Contact forces on a line: energy bounds for ABCD with masses 2 : 4 : 3 : 3

Particles on a continuous line, at zero total momentum, have H = Σpᵢ²/2mᵢ − Σgᵢⱼ δ(xᵢ − xⱼ), with ħ = 1, masses m_A = 2, m_B = 4, m_C = 3 and m_D = 3, and couplings g_AB = 3, g_AC = −1, g_AD = 1, g_BC = 2, g_BD = 2 and g_CD = 1. Bound the bottom E of the spectrum of ABCD, and test its stability.

Bounds given as decimals are rounded outwards (lower ones down, upper ones up), and decimal values of ε down. Percentages come from the printed numbers.

Pairs. If the kinetic energy is shared out as Σaᵢⱼpᵢⱼ², with pᵢⱼ conjugate to xᵢ − xⱼ, each attractive pair contributes at least −g²/4a. With μ the reduced mass, the naive a = 1/(6μ) drops the pairs' overall motion, and Hall and Post's a = (mᵢ + mⱼ)/(2μΣm) does not. Their optimized version also mixes spectators' momenta into each pᵢⱼ (particles are numbered alphabetically). Percentages are gaps to the best upper bound, relative to its size.
The attractive pairs AB, AD, BC, BD and CD get a = (1/8, 5/36, 7/72, 7/72, 1/9) and E ≥ −18 − 9/5 − 72/7 − 72/7 − 9/4 ≥ −42.63 (159%), or a = (3/16, 25/144, 49/288, 49/288, 1/6) and E ≥ −12 − 36/25 − 288/49 − 288/49 − 3/2 ≥ −26.70 (62%). With p₁₂ = (p₁ − p₂)/2 − (71/250)p₃ − (59/250)p₄, p₁₄ = (p₁ − p₄)/2 − (11/346)p₂ − (35/346)p₃, p₂₃ = (p₂ − p₃)/2 + (13/44)p₁ + (9/44)p₄, p₂₄ = (p₂ − p₄)/2 + (4/19)p₁ + (3/19)p₃ and p₃₄ = (p₃ − p₄)/2 − (5/56)p₁ − (3/56)p₂, the shares can be a = (0.31401, 0.12369, 0.21656, 0.20008, 0.11880), rounded down, and E ≥ −20.91 (27%).

Orderings. Cut space into the orderings of the particles, and split each contact's g into shares y and y′ for the two orderings that meet there. In one ordering, give the particles numbers u that step up by y from left to right. Completing the squares |∂ᵢΨ + 2mᵢuᵢΨ|², with Σmu shifted to 0, absorbs those shares and leaves the energy ε = −2[Σmu² − (Σmu)²/Σm], so E ≥ min ε. One choice is y = g/2. Another is Barta's, 2mᵢuᵢ = −∂ᵢ ln ψ for ψ = exp(−Σκᵢⱼ|xᵢ − xⱼ|) with κ = μg, and then ε is ψ's local energy. Mirror images are counted together.
Here κ = 4 (AB), −6/5 (AC), 6/5 (AD), 24/7 (BC), 24/7 (BD) and 3/2 (CD).
ordering | ε for y = g/2 | 2mu from ψ | its ε
ABCD | −201/8 | −4, −20/7, 51/70, 429/70 | −11.37
ABDC | −201/8 | −4, −20/7, 219/70, 261/70 | −8.97
ACBD | −77/6 | −4, −429/70, 4, 429/70 | −18.52
ACDB | −203/24 | −4, −429/70, −51/70, 76/7 | −25.09
ADBC | −39/2 | −4, −261/70, 4, 261/70 | −10.64
ADCB | −323/24 | −4, −261/70, −219/70, 76/7 | −22.69
BACD | −81/8 | −76/7, 4, 51/70, 429/70 | −25.09
BADC | −201/8 | −76/7, 4, 219/70, 261/70 | −22.69
BCAD | −29/6 | −76/7, 219/70, 8/5, 429/70 | −23.27
BDAC | −15/2 | −76/7, 51/70, 32/5, 261/70 | −27.39
CABD | −39/2 | −261/70, −32/5, 4, 429/70 | −20.82
CBAD | −33 | −261/70, −4, 8/5, 429/70 | −11.22
Halving is limited by CBAD, where u = (0, 1, 5/2, 3) and E ≥ −2[87/2 − 18²/12] = −33 (101%). Barta's choice is limited by BDAC, and gives E ≥ −27.39 (67%).

Best shares. Maximizing min ε, with y + y′ ≥ g at each contact, is a convex problem, whose solution is rounded here. The last column compares its multipliers with the orderings' probabilities in the best one-term trial state, each rounded so that they add up to 1.
ordering | y | ε | probability
ABCD | 1.07, 0.69, 0.74 | −16.74 | 0.094 / 0.107
ABDC | 1.23, 0.91, 0.26 | −16.86 | 0.119 / 0.148
ACBD | −0.09, 1.31, 0.75 | −16.80 | 0.086 / 0.084
ACDB | −0.16, 0.75, 1.25 | −16.86 | 0.063 / 0.052
ADBC | 0.66, 1.09, 0.54 | −16.71 | 0.112 / 0.132
ADCB | 0.4, 0.25, 1.46 | −16.73 | 0.071 / 0.060
BACD | 1.93, −0.79, 0.82 | −16.89 | 0.062 / 0.052
BADC | 1.77, −0.09, 0.18 | −16.81 | 0.078 / 0.072
BCAD | 1.63, −0.21, 0.6 | −16.80 | 0.053 / 0.046
BDAC | 1.24, 1.09, −0.84 | −16.75 | 0.073 / 0.056
CABD | −0.91, 1.7, 0.76 | −16.75 | 0.100 / 0.089
CBAD | 0.37, 1.3, 0.34 | −16.88 | 0.089 / 0.102
So E ≥ −16.89, and with six decimals in y, E ≥ −16.79 (2.1%, 0.1 s).

Upper bounds. The state exp(−Σ c × gap between neighbours) is continuous if each rate c depends only on the two groups that the gap separates, and an ordering then has weight Π1/c, as does its mirror image.
Barta's ψ has c = 4 (A|BCD), 76/7 (B|ACD), 261/70 (C|ABD), 429/70 (D|ABC), 48/7 (AB|CD), 709/70 (AC|BD) and 541/70 (AD|BC), and the weighted mean of its unrounded ε gives E ≤ −15.76. Rates (4.8, 9.9, 4.5, 6.2, 7.5, 9.6, 8.4) give −16.25, and a sum of six such terms gives −16.44 (4.3 s).

Result. The same method bounds the fragments, whose energies are the break-up thresholds. For the whole cluster, −16.79 ≤ E ≤ −16.44. The thresholds obey E(ABD) ≥ −12.17, E(BCD) ≥ −9.59, E(ABC) ≥ −8.32 and E(CD) + E(AB) ≥ −6.75, and the rest are no lower than the last, so ABCD is stable by at least 4.2.